Rydberg blockade on a 9×2 array, at detuning Δ = 1.5

18 atoms sit on a square grid of spacing 1:
  1  2
  3  4
  5  6
  7  8
  9 10
 11 12
 13 14
 15 16
 17 18
A radius of 1.2 blockades 25 pairs. No such pair may be doubly excited. In units of half the Rabi frequency, H = −Σ σˣᵢ − Δk on the allowed configurations, where k counts excited atoms and Δ = 1.5. Bound the lowest energy E₀.

Bounds, including those on Hψ/ψ, ⟨k⟩ and the cliques' levels, are rounded outwards (lower ones down, upper ones up). Widths come from the printed bounds.

Keeping the blockade only inside the cliques {1,3}, {2,4}, {5,7}, {6,8}, {9,11}, {10,12}, {13,15}, {14,16}, {17,18} enlarges the space, which can only lower the energy. Each clique is then a superatom whose drive grows as √size, with lowest level −(1.5 + √(2.25 + 4×2))/2 > −2.351, so E₀ ≥ −9×2.351 = −21.159.

Off-diagonal elements are ≤ 0, so E₀ ≥ min Hψ/ψ for any ψ > 0 (Barta). The N(k) configurations with k excitations leave at most F(k) atoms free to be excited. Take ψ = 1.17ᵏ. Then Hψ/ψ (last column) is lowest for an excited set that leaves the most free:
k | N | such a set | its free atoms | F | −k/1.17 − 1.5k − 1.17F ≥
0 | 1 | {} | {1…18} | 18 | −21.06
1 | 18 | {1} | {4…18} | 15 | −19.91
2 | 128 | {1,4} | {5,7…18} | 13 | −19.92
3 | 462 | {1,4,5} | {8…18} | 11 | −19.94
4 | 912 | {1,4,5,8} | {9,11…18} | 9 | −19.95
5 | 1002 | {1,4,5,8,9} | {12…18} | 7 | −19.97
6 | 608 | {1,4,5,8,9,12} | {13,15,16,17,18} | 5 | −19.98
7 | 198 | {1,4,5,8,9,12,13} | {16,17,18} | 3 | −20
8 | 32 | {1,4,5,8,9,12,13,16} | {17} | 1 | −20.01
9 | 2 | {1,4,5,8,9,12,13,16,17} | {} | 0 | −21.2
So this ψ gives E₀ ≥ −21.20. From above, ψ = 1.9ᵏ weights the rows by N×3.61ᵏ, mostly k = 4 (3.2%), k = 5 (12.7%), k = 6 (27.7%), k = 7 (32.6%), k = 8 (19.0%) and k = 9 (4.3%). The unrounded weights give ⟨k⟩ ≥ 6.629, so E₀ ≤ −(1.5 + 2/1.9)⟨k⟩ ≤ −16.92.

Now let ψ be any function of k. Barta gives E₀ ≥ −20.02 if every ratio r(k) = ψ(k+1)/ψ(k) has F(k)r(k) ≤ 20.02 − 1.5k − k/r(k−1). Rounding each down:
  r(0) = 20.02/18 → 1.112
  r(1) = (20.02 − 1.5 − 1/1.112)/15 → 1.174
  r(2) = (20.02 − 3 − 2/1.174)/13 → 1.178
  r(3) = (20.02 − 4.5 − 3/1.178)/11 → 1.179
  r(4) = (20.02 − 6 − 4/1.179)/9 → 1.18
  r(5) = (20.02 − 7.5 − 5/1.18)/7 → 1.183
  r(6) = (20.02 − 9 − 6/1.183)/5 → 1.189
  r(7) = (20.02 − 10.5 − 7/1.189)/3 → 1.21
  r(8) = (20.02 − 12 − 8/1.21)/1 → 1.408
and finally 20.02 − 13.5 − 9/1.408 ≈ 0.13 ≥ 0. This is a tridiagonal eigenproblem with squared off-diagonals (k+1)F(k) = 18, 30, 39, 44, 45, 42, 35, 24, 9. Rayleigh's upper bound replaces F(k) by its mean (k+1)N(k+1)/N(k), giving 18, 2²×128/18 ≈ 28.4, 3²×462/128 ≈ 32.5, 4²×912/462 ≈ 31.6, 5²×1002/912 ≈ 27.5, 6²×608/1002 ≈ 21.8, 7²×198/608 ≈ 16.0, 8²×32/198 ≈ 10.3, 9²×2/32 ≈ 5.06.

Barta's and Rayleigh's bounds, each optimized separately, with parameters counted after symmetry and widths relative to the 4.5558 that driving provably gains below −13.5:
  ψ(k), from the two tridiagonal eigenvalues (9 parameters): [−20.0133, −17.0229], 66%
  a factor per excited atom (5 parameters): [−21.1571, −16.9763], 92%
  × a function of k (13 parameters): [−19.7514, −17.0582], 59%
  × a factor per free atom (18 parameters, 0.1 s): [−18.3760, −17.6883], 15%
  × pair factors at distance 2 in the blockade graph (25 parameters, 0.1 s): [−18.2633, −17.7651], 11%
  eigenvector (all 3363 configurations): [−18.0559, −18.0558]

Eigenvectors also give E₀ ≥ −16.3326 at Δ = 1.25 and −19.8685 at 1.75. By concavity in Δ, the ground state's ⟨k⟩ lies between 4(18.0558 − 16.3326) = 6.8928 and 4(19.8685 − 18.0558) = 7.2508.